Extending a lower bound as orbitals are added: 4 electrons in 4 orbitals of borirene with its C2–C3 bond stretched to 2.20 Å

Borirene (C₂H₃B, SMILES B1C=C1, with its heavy atoms numbered from the left), with its C2–C3 bond stretched from 1.35 to 2.20 Å. Bond lengths in Å: B–C2, B–C3 1.48. We keep 4 electrons in 4 localized RHF/cc-pVDZ orbitals, and freeze the other 16. Filled in the mean field: 1 = σ(B–C2–C3), 2 = π(B–C2–C3). Empty: 3 = π*(B–C2), 4 = σ*(C2–C3).

Let a_p and b_p remove an up and a down electron from orbital p, and E_pq = a_p†a_q + b_p†b_q. Then H = Σ h_pq E_pq + ½ Σ (pq|rs) (E_pq E_rs − δ_qr E_ps) is defined by these rounded integrals, with h_pq = h_qp and (pq|rs) = (qp|rs) = (rs|pq). Any others are set to zero. That can drop small repulsion integrals, apart from their mean field, which we add to h. With that and the rounding, this H is only a model of the active space. Energies are in millihartree.
h11 = −1956, h22 = −1473, h33 = −1224, h44 = −1360, h23 = 17
(11|11) = 530, (11|22) = 394, (11|33) = 391, (11|44) = 450, (22|22) = 363, (22|33) = 366, (22|44) = 359, (33|33) = 468, (33|44) = 378, (44|44) = 468
(12|12) = 34, (13|13) = 13, (14|14) = 127, (23|23) = 94, (24|24) = 11, (34|34) = 13
(11|23) = −7, (33|14) = 81, (33|23) = −73, (44|23) = −36
(12|13) = 4, (12|34) = −12, (13|24) = −8, (13|34) = 7, (14|23) = −70, (24|34) = −5

We have numbered the empty orbitals roughly in order of falling occupation, from a preliminary diagonalization of the whole active space. We begin with orbitals 1 to 3, dropping every term of H that has another, and then bring back orbital 4. H, E₀, the operators and the sums over orbitals always refer to the orbitals kept so far.

E₀ is the lowest energy of this finite-basis H for 4 electrons with total spin 0. ⟨H⟩ is linear in the moments γ_pq = ⟨E_pq⟩ and Γ(pq|rs) = ⟨E_pq E_rs⟩ − δ_qr γ_ps, the spin-free one- and two-electron reduced density matrices (RDMs). As H is real, we can take the state to be real, with γ_pq = γ_qp and Γ(pq|rs) = Γ(rs|pq) = Γ(qp|sr). Minimizing ⟨H⟩ over all values of the moments that meet a chosen set of necessary conditions is a semidefinite program, and gives a lower bound (the variational 2-RDM method, or bootstrap).

Our operators are the excitations E_pq, the triplet excitations M_pq = √6 b_p†a_q, the singlet pairs S_pq = b_q a_p + b_p a_q, the triplet pairs T_pq = √6 a_q a_p, the hole pairs S† and T†, and c_p = √2 a_p and c†. The square roots only clear fractions. Averaging a state over all directions of its spin leaves γ and Γ unchanged, so we always do so, for trial states too. Then γ and Γ determine the averages of our operators' products. Normal ordering gives
⟨E_pq†E_rs⟩ = δ_pr γ_qs + Γ(qp|rs)
⟨M_pq†M_rs⟩ = 3δ_pr γ_qs − Γ(qp|rs) − 2Γ(qs|rp)
⟨T_pq†T_rs⟩ = Γ(pr|qs) − Γ(ps|qr)
For holes, add 2δ_pq w_rs + 2δ_rs w_pq − δ_ps w_rq − δ_rq w_ps to each Γ(pq|rs), where w = δ − γ.

The N-representability conditions that we impose are:
- Sum rules, two for the number of electrons and one for the total spin: Σ γ_pp = 4, Σ_r Γ(pq|rr) = 3γ_pq and Σ_r Γ(pr|rq) = 0.
- Box bounds: 0 ≤ γ_pp ≤ 2, 0 ≤ Γ(pp|qq) ≤ 4, and any other γ is within ±1 and Γ within ±2.
- ⟨A†A⟩ ≥ 0 for each single operator A above.
- The square O†O has ⟨O†O⟩ ≥ 0 for every real combination O of the operators in a chosen basis, so that their moment matrix ⟨A†B⟩ is positive semidefinite. It has a block for each type of operator, and the constant 1 counts as type E. Complete blocks give the P (S, T), Q (S†, T†) and G (E, M) conditions. With only two holes, as at the start, Q alone would already be exact.

This H is small enough to diagonalize, so we do that first. To make a trial state, we take the main kets of the exact lowest state, and optimize and round their amplitudes. This trial state, which we don't normalize, gives an upper bound. In its kets, pq creates the singlet pair a_p†b_q† + a_q†b_p†, and pp creates a_p†b_p†.
ψ = 200|11 22⟩ − 30|11 33⟩ − 5|11 23⟩ − |22 33⟩
Its energy is U ≈ −4471.230, and its correlation energy, counted from its first ket, is 14.2. The orbitals hold 2.00, 1.95 and 0.05 electrons. By the gap we mean U minus the lower bound, and by a gain or loss a rise or fall of the lower bound. We also solve with complete blocks beforehand, and use that bound and E₀ to judge our progress and decide when to stop.

We start with the operators that act only within orbitals {1} or {2, 3}:
Complete blocks: c, c†
Block E: all but E12, E13, E21 and E31
Block M: M11, M22, M23, M32, M33
Block S: all but S12 and S13
Block S†: all but S12† and S13†
Block T: T23
Block T†: T23†
The bound is then −4471.238.

At each step we look for single operators or small groups that would rule out the current minimizer, and shortlist them, mainly by cheap estimates that use ψ. We try each candidate by solving again, and keep the one that raises the bound most per operator. Those that we show or work through are picked afterwards: the winner, and a sample that favours large gains and violations. Choices are made before rounding, and ties or very near ties are broken arbitrarily. Gains, losses and computed bounds follow from the rounded gaps, so a very small gain or loss shows as zero. Moments, matrix entries, weights and other diagnostics are each rounded from unrounded values, so they can disagree in the last digits, or show as zero when small. Numbers are computed in floating point unless they are called proved. Proved bounds are rounded outwards, and the windows between them come from the printed numbers, as do percentages. By the minimizer we mean the optimal moments, taken near their analytic centre if they aren't unique.

We add nothing here, and accept this gap against the 0.008 that complete blocks would leave. We try removing each operator in turn, and drop 20 that add little. We keep these, with a gap of 0.008:
Block M: M23, M32, M33
Block S†: all but S12† and S13†

The sum-of-squares certificate for the conditions that we chose, rounded to rational numbers and verified in exact arithmetic, proves E₀ ≥ −4471.238.

With the trial state, we have proved −4471.238 ≤ E₀ ≤ −4471.229, a window of 0.009, or 0.063% of ψ's correlation energy. Our earlier diagonalization gave E₀ ≈ −4471.237, so the lower bound is off by 0.001 and the upper by 0.008.

Now bring back orbital 4, σ*(C2–C3). That can lower E₀, so the last lower bound need not hold.

As before, we first diagonalize H, solve with complete blocks, and make a trial state:
ψ = 200|11 22⟩ − 28|11 33⟩ − 21|22 44⟩ + 10|14 23⟩ − 8|11 23⟩ − 4|11 44⟩ + 4|14 33⟩ + 4|33 44⟩ − 3|12 34⟩
Its energy is U ≈ −4498.893, and its correlation energy, counted from its first ket, is 42. The orbitals hold 1.96, 1.94, 0.06 and 0.04 electrons.

With the basis that we have, the bound is −6045.

The dual solution is a certificate: it writes ⟨H⟩ as the bound plus nonnegative terms, such as weighted squares. A term's slack is its value in ψ, so the slacks add up to the gap and show where the bound, or ψ, falls short. In a tight certificate, an operator's square can therefore have a large weight only if the operator nearly annihilates ψ. A certificate's split into squares isn't unique, so squares that we quote in different places can come from different splits.

No operator in the basis acts on the new orbital yet. So for as long as box bounds account for over 30% of the gap, we try whole classes of operators that do, and keep the class that gains most per operator if it closes at least a fifth of the gap. The gap is 1546.
Slack in each block or other part of the certificate, leaving out any that rounds to zero: box bounds 1521, single operators 13, S† 12.
Terms with most slack, taking at most one from each block: 162(2 + Γ(14|33)) has 321; 140(2 − Γ(14|32)) has 288.
The off-diagonal moments that lower the minimizer's energy most, relative to ψ, are Γ(14|33) = −2 (−0.02 in ψ; coefficient 162 in ⟨H⟩, counting every term with this moment), Γ(14|32) = 2 (−0.05 in ψ; coefficient −140 in ⟨H⟩) and Γ(14|23) = 2 (0.22 in ψ; coefficient −140 in ⟨H⟩).
add | gain
E14, E24, E34 | 36
E14, E24, E34, E41, E42, E43, E44 | 328
E41, E42, E43 | 31
M14, M24, M34 | 290
M14, M24, M34, M41, M42, M43, M44 | 611
M41, M42, M43 | 176
S14, S24, S34, S44 | 72
S14†, S24†, S34†, S44† | 440
T14, T24, T34 | 0
T14†, T24†, T34† | 0
We keep S14†, S24†, S34† and S44†.

The gap is 1106.
Terms with most slack: 162(2 + Γ(14|33)) has 321; 140(2 − Γ(14|32)) has 288.
Off the diagonal, the energy is lowered most by Γ(14|33) = −2 (−0.02 in ψ; coefficient 162 in ⟨H⟩), Γ(14|32) = 2 (−0.05 in ψ; coefficient −140 in ⟨H⟩), Γ(14|23) = 2 (0.22 in ψ; coefficient −140 in ⟨H⟩) and Γ(23|44) = 2 (0.00 in ψ; coefficient −72 in ⟨H⟩).
add | gain
E14, E24, E34 | 44
E14, E24, E34, E41, E42, E43, E44 | 64
E41, E42, E43 | 23
M14, M24, M34 | 229
M14, M24, M34, M41, M42, M43, M44 | 266
M41, M42, M43 | 111
S14, S24, S34, S44 | 6
T14, T24, T34 | 68
T14†, T24†, T34† | 40
We keep M14, M24 and M34.

We try the classes once more, but the one that gains most per operator would close less than a fifth of the gap, so we leave it out.

Step 1. The gap is 877. We try 23 candidates.
As a check, we then solve for each operator not yet in block M, with these gains: M11 → 12; M12 → 15; M13 → 15; M21 → 254; M22 → 0; M31 → 48; M41 → 8; M42 → 0; M43 → 13; M44 → 12.
And for each not yet in block S†: S12† → 66; S13† → 128.
The best of these is also the best of our candidates. We keep M21, which moves an electron from σ(B–C2–C3) to π(B–C2–C3) and flips its spin. Since M21 puts an electron into the nearly full π(B–C2–C3), it nearly annihilates ψ, and its square averages to only 0.14 there. The new certificate has M21 in the square of M21 + 0.96 M34 + 0.47 M24, with weight 36, and its cross terms with M21 supply all of the coefficient −140 of Γ(14|32) in ⟨H⟩.

Step 2. The gap is 623. We try 23 candidates, and show 11.
Slack by part: box bounds 519, single operators 5, M 26, S† 73.
Terms with most slack: 132(2 − Γ(14|23)) has 235; 103(2 − Γ(14|22)) has 208.
(a) The minimizer has Γ(14|22) = 2 (−0.01 in ψ; coefficient 0 in ⟨H⟩), Γ(12|24) = −1.64 (0.01 in ψ; coefficient 0 in ⟨H⟩), Γ(11|22) = 1.57 (3.83 in ψ), Γ(12|21) = −0.78, Γ(22|44) = 0.07 and Γ(24|42) = 0.01. For O = T24 + 0.7 T12,
⟨O†O⟩ = [Γ(22|44) − Γ(24|42)] + 0.49[Γ(11|22) − Γ(12|21)] + 1.4[Γ(12|24) − Γ(14|22)] = 0.06 + 1.15 − 5.10 = −3.89, against 2.9 in ψ.
Adding T12 and T24 would constrain Γ(14|22), whose box-bound term has slack 208. They gain 156.
(b) The minimizer has Γ(22|23) = −0.96 (−0.08 in ψ; coefficient 0 in ⟨H⟩), γ22 = 0.81 (1.94 in ψ), γ23 = −0.16, γ33 = 0.09, Γ(22|22) = 0.79, Γ(22|33) = 0.01 and Γ(23|32) = −0.01. For O = M22 − M23,
⟨O†O⟩ = [3γ22 − 3Γ(22|22)] + [3γ33 − 2Γ(22|33) − Γ(23|32)] − 2[3γ23 − 3Γ(22|23)] = 0.06 + 0.26 − 4.80 = −4.48, against 0.08 in ψ.
Adding M22 would constrain Γ(14|22), whose box-bound term has slack 208. It gains 30. The new minimizer satisfies this square mainly by moving Γ(22|23) from −0.96 to −0.18.
(c) The minimizer has Γ(14|33) = −1.81 (−0.02 in ψ; coefficient 162 in ⟨H⟩) and Γ(14|23) = 2 (0.22 in ψ; coefficient −140 in ⟨H⟩). For A = E14, B = E33 and C = E32,
⟨A†A⟩ = γ44 + Γ(14|41) = 0.04
⟨A†B⟩ = Γ(14|33) = −1.81, ⟨B†B⟩ = γ33 + Γ(33|33) = 0.10
⟨A†C⟩ = Γ(14|23) = 2, ⟨B†C⟩ = γ23 + Γ(23|33) = −0.08, ⟨C†C⟩ = γ22 + Γ(23|32) = 0.80
So O = A + 0.7B − 0.6C has ⟨O†O⟩ = −4.5, against 0.55 in ψ.
Adding E14, E32 and E33 would constrain Γ(14|23), whose box-bound term has slack 235. They gain 402.
Gains from other candidates: E14, E22 and E32 → 378; E14, E23 and E32 → 291; E14 and E32 → 222; M11 → 13; S13† → 62; T12†, T13† and T24† → 270; T12† and T24† → 155; T13†, T24† and T34† → 229.
We keep E14, E32 and E33. The new certificate has E32 in the square of E14 + 0.34 E33 − 0.29 E32, with weight 230, and its cross terms with E32 supply −132 of the coefficient −140 of Γ(14|23) in ⟨H⟩.

Step 3. The gap is 221.1. We try 23 candidates, and show 8.
Slack by part: box bounds 120, single operators 4, E 21, M 26, S† 50.
Terms with most slack: 25(2 − Γ(14|32)) has 50; 22(2 − Γ(23|44)) has 45; the square of S11† + 0.56 S44† − 0.15 S23† + 0.14 S33† + … with weight 47 has 41.
(a) The minimizer has Γ(14|32) = 2 (−0.05 in ψ; coefficient −140 in ⟨H⟩), γ11 = 1.92, γ22 = 0.96, Γ(14|41) = −0.96 and Γ(23|32) = 0. For O = E32 − E41,
⟨O†O⟩ = [γ22 + Γ(23|32)] + [γ11 + Γ(14|41)] − 2Γ(14|32) = 0.96 + 0.96 − 4.00 = −2.08, against 4.0 in ψ.
Adding E41 would constrain Γ(14|32), whose box-bound term has slack 50. It gains 76.1.
(b) The minimizer has Γ(14|32) = 2 (−0.05 in ψ; coefficient −140 in ⟨H⟩) and γ44 = 1.06 (0.04 in ψ). For A = T13† and B = T24†,
⟨A†A⟩ = 6 − 3γ11 − 3γ33 + Γ(11|33) − Γ(13|31) = 0.24
⟨A†B⟩ = Γ(12|34) − Γ(14|32) = −2.92, ⟨B†B⟩ = 6 − 3γ22 − 3γ44 + Γ(22|44) − Γ(24|42) = 0.16
So O = A + B has ⟨O†O⟩ = −5.4, against 0.42 in ψ.
Adding T13† and T24† would constrain Γ(14|32), whose box-bound term has slack 50. They gain 65.2.
(c) The minimizer has γ33 = 0.05 and γ44 = 1.06. For O = E14 − E23,
⟨O†O⟩ = [γ44 + Γ(14|41)] + [γ33 + Γ(23|32)] − 2Γ(14|32) = 0.10 + 0.05 − 4.00 = −3.85, against 0.23 in ψ.
Adding E23 would constrain Γ(14|32), whose box-bound term has slack 50. It gains 124.5.
Gains from other candidates: M12 and M43 → 120.0; M22 → 49.7; M43 → 22.2; T13 and T24 → 65.2; T24 and T34 → 46.0.
We keep E23, which moves an electron from π*(B–C2) to π(B–C2–C3). Since E23 takes an electron from the nearly empty π*(B–C2), it nearly annihilates ψ, and its square averages to only 0.071 there. The new certificate has E23 in the square of E14 + 0.34 E33 − 0.29 E32 − 0.28 E23, with weight 227, and its cross terms with E23 supply −128 of the coefficient −140 of Γ(14|32) in ⟨H⟩.

If a square averages to −v at the minimizer, forcing it up to zero should raise the bound by about kv²/2, where k is its stiffness. A new operator often gains more than that, since it allows other squares too. One extra solve gives the stiffness of every square: 1/k = gᵀ(∇²Φ)⁻¹g, where g is the gradient of that average with respect to the independent moments, and Φ = −μ Σ log det is the interior-point solver's barrier, summed over the blocks and scalar inequalities, at the central path's point with μ = gap/200. These estimates can be a poor guide, so we leave them out at steps where box bounds account for much of the gap, and out of a step's table, or its set of worked examples, if that has an estimate far above the gap.

Step 4. The gap is 96.6. We try 22 candidates, and show 6.
Off the diagonal, the energy is lowered most by Γ(23|44) = 0.83 (0.00 in ψ; coefficient −72 in ⟨H⟩), Γ(12|43) = 1.96 (0.00 in ψ; coefficient −24 in ⟨H⟩), Γ(14|23) = 0.51 (0.22 in ψ; coefficient −140 in ⟨H⟩) and Γ(14|14) = −0.48 (−0.21 in ψ; coefficient 127 in ⟨H⟩).
add | lowest eigenvector of the enlarged matrix | eigenvalue −v | eigenvector's square in ψ | k | kv²/2 | gain
E41 | 0.7 E23 − 0.6 E14 − 0.3 E41 + 0.2 E32 + … | −0.21 | 0.074 | 1100 | 24 | 33.4
M11 | 0.8 M11 + 0.6 M23 + 0.2 M32 + 0.1 M14 + … | −2.2 | 0.34 | 17 | 41 | 13.5
M41 | 0.7 M23 − 0.6 M14 + 0.3 M41 − 0.2 M32 + … | −0.59 | 0.40 | 110 | 19 | 12.7
S13† | 0.9 S24† − 0.4 S13† + 0.2 S34† | −0.030 | 0.16 | 1000 | 0.5 | 1.2
T14, T23 | 0.7 T23 − 0.7 T14 | −3.9 | <0.01 | 18 | 137 | 15.9
T14†, T23† | 0.7 T14† − 0.7 T23† | −3.9 | <0.01 | 18 | 137 | 15.9
We keep E41, which moves an electron from σ(B–C2–C3) to σ*(C2–C3). To see why E14 and E41 go together, note that E14|22 44⟩ = E41|11 22⟩. These kets have amplitudes −21 and 200 in ψ, so they cancel in E14 + 0.1 E41. Its square averages to 0.027 in ψ, against 0.049 for E14 alone. The new certificate has E41 in the square of E14 − 0.52 E23 + 0.31 E33 + 0.23 E41 + …, with weight 209, and its cross terms with E41 supply 94 of the coefficient 127 of Γ(14|14) in ⟨H⟩.

In tables, O combines the new operators, and perhaps some already in the basis, so that its square has a negative average at the minimizer.

Step 5. The gap is 63.2. We try 22 candidates, and show 9.
Terms with most slack: the square of S23† − 0.54 S33† − 0.43 S11† − 0.41 S44† + … with weight 16 has 23; 8.0(2 + Γ(13|42)) has 16.
Off the diagonal, the energy is lowered most by Γ(23|44) = 0.79 (0.00 in ψ; coefficient −72 in ⟨H⟩), Γ(12|43) = 1.94 (0.00 in ψ; coefficient −24 in ⟨H⟩) and Γ(34|34) = −1.86 (0.01 in ψ; coefficient 13 in ⟨H⟩).
add | O | ⟨O†O⟩ | in ψ | gain
E44 | E23 − E44 | −1.4 | 0.12 | 13.9
M11 | M11 + M23 | −4.2 | 0.16 | 14.0
M13 | M13 + M24 | −3.6 | 0.04 | 17.3
M41 | M14 + 0.1 M32 − 0.1 M41 | −0.11 | 0.043 | 5.7
M43 | M34 − M43 | −11 | 0.2 | 29.1
M44 | M23 − M44 | −4.0 | 0.16 | 13.2
S12† | S12† − 0.2 S34† | −0.13 | 0.029 | 8.8
T14, T23 | T14 − T23 | −7.8 | <0.01 | 15.8
T14†, T23† | T14† − T23† | −7.8 | <0.01 | 15.8
We keep M43, which moves an electron from π*(B–C2) to σ*(C2–C3) and flips its spin. The new certificate has M43 in the square of M43 − 0.41 M21 + 0.18 M24 − 0.17 M34, with weight 10, and its cross terms with M43 supply 10 of the coefficient 13 of Γ(34|34) in ⟨H⟩.

Steps 6 to 12, showing only what we keep:
step | gap | add | O | ⟨O†O⟩ | in ψ | gain
6 | 34.1 | E11 | E23 + 0.4 E11 + 0.4 E32 | −0.85 | 0.65 | 15.8
7 | 18.27 | S12† | S12† − 0.2 S34† | −0.10 | 0.029 | 7.08
8 | 11.19 | M13 | M13 − M34 | −1.0 | 0.11 | 2.80
9 | 8.39 | E44 | E23 − E44 | −0.31 | 0.12 | 1.68
10 | 6.71 | M44 | M44 + 0.7 M23 | −0.12 | 0.10 | 1.44
11 | 5.27 | M41 | M14 − 0.13 M41 | −0.026 | 0.0052 | 0.84
12 | 4.43 | M12 | M34 − 0.9 M12 − 0.9 M21 | −0.077 | 0.12 | 0.26

With 21 operators added, the gap is 4.17. We stop here to keep the program small. We try removing each operator in turn, but drop none.

The sum-of-squares certificate for the conditions that we chose, rounded to rational numbers and verified in exact arithmetic, proves E₀ ≥ −4503.06. These are some of its main squares:
weight | operator | slack
260 | E14 − 0.27 E23 + 0.24 E33 + 0.15 E41 + … | 0.67
132 | E23 − 0.2 E44 + 0.15 E32 − 0.11 E41 + … | 0.60
42 | S11† + 0.27 S22† − 0.22 S14† + 0.14 S44† + … | 0.43
40 | M14 + 0.26 M23 − 0.11 M41 − 0.06 M44 + … | 0.18
23 | M23 + 0.44 M33 + 0.36 M44 − 0.13 M32 + … | 0.20
Note that E23|11 33⟩ = E32|11 22⟩. These kets have amplitudes −28 and 200 in ψ, so they cancel in E23 + 0.14 E32. Its square averages to 0.033 in ψ, against 0.071 for E23 alone.

With the trial state, we have proved −4503.06 ≤ E₀ ≤ −4498.89, a window of 4.17, or 10% of ψ's correlation energy. Our earlier diagonalization gave E₀ ≈ −4499.06, so the lower bound is off by 4.00 and the upper by 0.17.

Here is a summary, with the gaps that complete blocks would leave, alone and with the T1 and T2 conditions (⟨O†O + OO†⟩ ≥ 0 for every cubic O):
orbitals | operators kept | gap | with P, Q and G | with T1 and T2 too
3 | 7 | 0.008 | 0.008 | 0.008
4 | 28 | 4.17 | 1.611 | 0.309